Bazley's projection for a perturbed oscillator in three dimensions

(a) A particle in three dimensions has H = −∇² + V with V = V₀ + P, V₀ = r² and P = 3r⁴/5 (ħ²/2m = 1). E₀ is its lowest energy with angular momentum ℓ = 3. Bound E₀ from below using only matrix elements of 1/P.
(b) As in (a), with V₀ = 4r².

Bounds are rounded outwards (lower ones down, upper ones up). Gaps and percentages come from the rounded numbers as printed.

(a) Writing ψ = r³Yf(r), with Y a spherical harmonic, makes f a radial function in 9 dimensions, with ∇²f = f″ + 8f′/r and weight r⁸.

With V₀ alone the levels are eₙ = 4n + 9, so E₀ ≥ 9. As P > 0, Cauchy–Schwarz gives P ≥ Σ|φᵢ⟩(M⁻¹)ᵢⱼ⟨φⱼ| over the first few eigenfunctions, with Mᵢⱼ = (φᵢ, φⱼ/P). This leaves all other levels unmoved. Here 1/P = 5/(3r⁴). In units of ‖φ₀‖², integrals are averages over e^(−r²), with ⟨rⁿ⁺²⟩/⟨rⁿ⟩ = (n + 9)/2.

Start with φ₀ = e^(−r²/2):
  M₀₀ = ⟨5/(3r⁴)⟩ = 4/21
The lowest level moves to 9 + 21/4 = 57/4, but e₁ = 13 stays put and caps the bound.

Add φ₁ = (1 − 2r²/9)e^(−r²/2), of energy 13 and squared norm 2/9:
  M₀₁ = ⟨5/(3r⁴) − 10/(27r²)⟩ = 4/21 − 20/189 = 16/189
  M₁₁ = ⟨5/(3r⁴) − 20/(27r²) + 20/243⟩ = 4/21 − 40/189 + 20/243 = 104/1701
On this span the operator is diag(e) + M⁻¹diag(‖φ‖²) = [[453/20, −21/5], [−189/10, 449/20]]. Its characteristic equation 80E² − 3608E + 34329 = 0 has no root below 13.63, which is under e₂ = 17 and so bounds E₀.

Upper bound. Take f = φ = e^(−r²). Averaging over the normalized φ², ⟨rⁿ⁺²⟩/⟨rⁿ⟩ = (n + 9)/4, so ⟨r²⟩ = 9/4 and ⟨r⁴⟩ = 99/16. Then
  norm = 1
  kinetic = ⟨4r²⟩ = 9
  potential = ⟨3r⁴/5 + r²⟩ = 297/80 + 9/4 = 477/80
and E₀ ≤ (9 + 477/80) = 1197/80 < 14.963.

So 13.630 ≤ E₀ ≤ 14.963, a gap of 23% of the shift that P causes (5.90). Numerically (uncertified) E₀ ≈ 14.9040. On the same scale the lower bounds 9.000, 13.000 and 13.630 miss it by 100%, 32% and 22%, and the upper by 1.0%.

(b) With V₀ alone the levels are eₙ = 2(4n + 9), so E₀ ≥ 18. Here 1/P = 5/(3r⁴). In units of ‖φ₀‖², integrals are averages over e^(−2r²), with ⟨rⁿ⁺²⟩/⟨rⁿ⟩ = (n + 9)/4.

Start with φ₀ = e^(−r²):
  M₀₀ = ⟨5/(3r⁴)⟩ = 16/21
The lowest level moves to 18 + 21/16 = 309/16, which is under e₁ = 26 and so bounds E₀.

Add φ₁ = (1 − 4r²/9)e^(−r²), of energy 26 and squared norm 2/9:
  M₀₁ = ⟨5/(3r⁴) − 20/(27r²)⟩ = 16/21 − 80/189 = 64/189
  M₁₁ = ⟨5/(3r⁴) − 40/(27r²) + 80/243⟩ = 16/21 − 160/189 + 80/243 = 416/1701
On this span the operator is diag(e) + M⁻¹diag(‖φ‖²) = [[1713/80, −21/20], [−189/40, 2269/80]]. Its characteristic equation 1280E² − 63712E + 771009 = 0 has no root below 20.759, which is under e₂ = 34 and so bounds E₀.

Upper bound. Take f = (1 + r²/2)φ with φ = e^(−3r²/2). Averaging over the normalized φ², ⟨rⁿ⁺²⟩/⟨rⁿ⟩ = (n + 9)/6, so ⟨r²⟩ = 3/2, ⟨r⁴⟩ = 11/4, ⟨r⁶⟩ = 143/24 and ⟨r⁸⟩ = 715/48. Then
  norm = ⟨r⁴/4 + r² + 1⟩ = 11/16 + 3/2 + 1 = 51/16
  kinetic = ⟨9r⁶/4 + 6r⁴ + 4r²⟩ = 429/32 + 33/2 + 6 = 1149/32
  potential = ⟨3r⁸/20 + 8r⁶/5 + 23r⁴/5 + 4r²⟩ = 143/64 + 143/15 + 253/20 + 6 = 29201/960
and E₀ ≤ (1149/32 + 29201/960)/(51/16) = 63671/3060 < 20.808.

So 20.759 ≤ E₀ ≤ 20.808, a gap of 1.8% of the shift that P causes (2.80). Numerically (uncertified) E₀ ≈ 20.7994. On the same scale the lower bounds 18.000, 19.312 and 20.759 miss it by 100%, 53% and 1.4%, and the upper by 0.31%.